Casimir inequalities for a spin-(½, ½, ½, 3/2) Heisenberg strip with four sites, one triangle and one pendant spin per cell

Each cell n ∈ ℤ has spins aₙ, bₙ, cₙ and dₙ of lengths ½, ½, ½ and 3/2 (ħ = 1), and

H = Σₙ [4 (aₙ·bₙ + cₙ·dₙ + cₙ·cₙ₊₁) + 3 (aₙ·cₙ + bₙ·cₙ)].

Bound the ground-state energy per cell, e, in exact rationals by adding angular momenta.

Bounds and percentage ranges are rounded outwards (lower ends down, upper ends up). The gap and percentages come from the printed bounds.

Averaged over n, let x = ⟨aₙ·bₙ⟩, y = ⟨aₙ·cₙ + bₙ·cₙ⟩/2, z = ⟨cₙ·dₙ⟩ and u = ⟨cₙ·cₙ₊₁⟩, so that e = 4x + 6y + 4z + 4u. A block here is two groups of spins, with one coupling inside each and one between them. The pairs in a group of total length A add up to [A(A + 1) − Σs(s + 1)]/2, and groups of lengths A ≥ B have a scalar product in [−B(A + 1), AB]. A block's lowest level, averaged over its images under the lattice's symmetries, is a linear inequality on the means, and a linear program combines these.

Single bonds give x ≥ −3/4, y ≥ −3/4, z ≥ −5/4 and u ≥ −3/4, so e ≥ −3 − 9/2 − 5 − 3 = −31/2 = −15.5.

Blocks of three spins:
- (a₁ + b₁ + c₁)² ≥ 3/4 (spin ½ or more) puts its three pairs' sum at or above (3/4 − 3×3/4)/2, so x + 2y ≥ −3/4 (the last optimum had −9/4).
- c₁·(d₁ + c₂) ≥ −½×(2 + 1), so z + u ≥ −3/2 (was −2).
Then e = x + 3(x + 2y) + 4(z + u) ≥ −3/4 − 9/4 − 6 = −9. An optimal point is x = −3/4, y = 0, z = −1, u = −1/2. Such blocks of four, five or six gain nothing in x, y, z and u alone.

All two-group blocks of up to six among nine consecutive spins (ordered a₁, b₁, c₁, d₁, a₂, …), with 18 unknowns, stay at −9.

From above, take products of blocks in which two groups at full length are coupled to their least total spin. The projection theorem gives the moments, and a bond between blocks has their product. Periods of 1 and 2 cells were searched.
- Single spins, repeated every two cells: point a₁, c₁, a₂, d₂ up and b₁, d₁, b₂, c₂ down. Then x = −1/4, y = (−2×1/4 + 2×1/4)/4 = 0, z = −3/4 and u = −1/4, so e ≤ −5.
- Pairs, repeated every two cells: couple a₁ with b₁ to a singlet, so that ⟨a₁·b₁⟩ = −3/4; likewise a₂ with b₂; couple d₁ with c₁ to total spin 1, pointing up, so that ⟨c₁·d₁⟩ = −5/4, ⟨dᶻ₁⟩ = 5/4 and ⟨cᶻ₁⟩ = −1/4; likewise d₂ with c₂, pointing down. Then x = −3/4, y = 0, z = −5/4 and u = −1/16, so e ≤ −33/4 = −8.25.
- Up to five spins: nothing lower was found.

Numerically, locally translation-invariant density matrices on 9 spins certify e ≥ −8.758 (0.7 s for the best cluster tried), and a matrix-product state of bond dimension 32 certifies e ≤ −8.616 (3 s). The gap between the rational bounds −9 and −33/4 is 0.750, about 8.7% of |e| ≈ 8.616. By the numerical bounds, the rational lower bound's own error is 32 to 52% of that gap.

The matrix-product state has x = −0.750, y = 0.000, z = −1.185 and u = −0.219 (uncertified). Its excess over −9, which includes its own error, is the sum of each inequality's slack times its multiplier:

inequality | slack | multiplier | product
x ≥ −3/4 | 0.000 | 1 | 0.000
x + 2y ≥ −3/4 | 0.000 | 3 | 0.000
z + u ≥ −3/2 | 0.096 | 4 | 0.384

These products, from the rounded means, add up to 0.384.

With coupling J on the x, z and u bonds, e = Jx + 6y + Jz + Ju. Other blocks then matter too:
- c₁·(a₁ + b₁) ≥ −½×(1 + 1), so y ≥ −1/2.
- c₁·(a₁ + b₁ + d₁) ≥ −½×(5/2 + 1), so 2y + z ≥ −7/4.
- c₂·(c₁ + a₂ + b₂) ≥ −½×(3/2 + 1), so 2y + u ≥ −5/4.
- c₂·(c₁ + a₂ + b₂ + d₂) ≥ −½×(3 + 1), so 2y + z + u ≥ −2.

J | optimal x, y, z, u | e ≥
0 to 3/2 | 1/4, −1/2, −3/4, −1/4 | −3 − (3/4)J
3/2 to 3 | −1/4, −1/4, −5/4, −1/4 | −3/2 − (7/4)J
3 to 12 | −3/4, 0, −5/4, −1/4 | −(9/4)J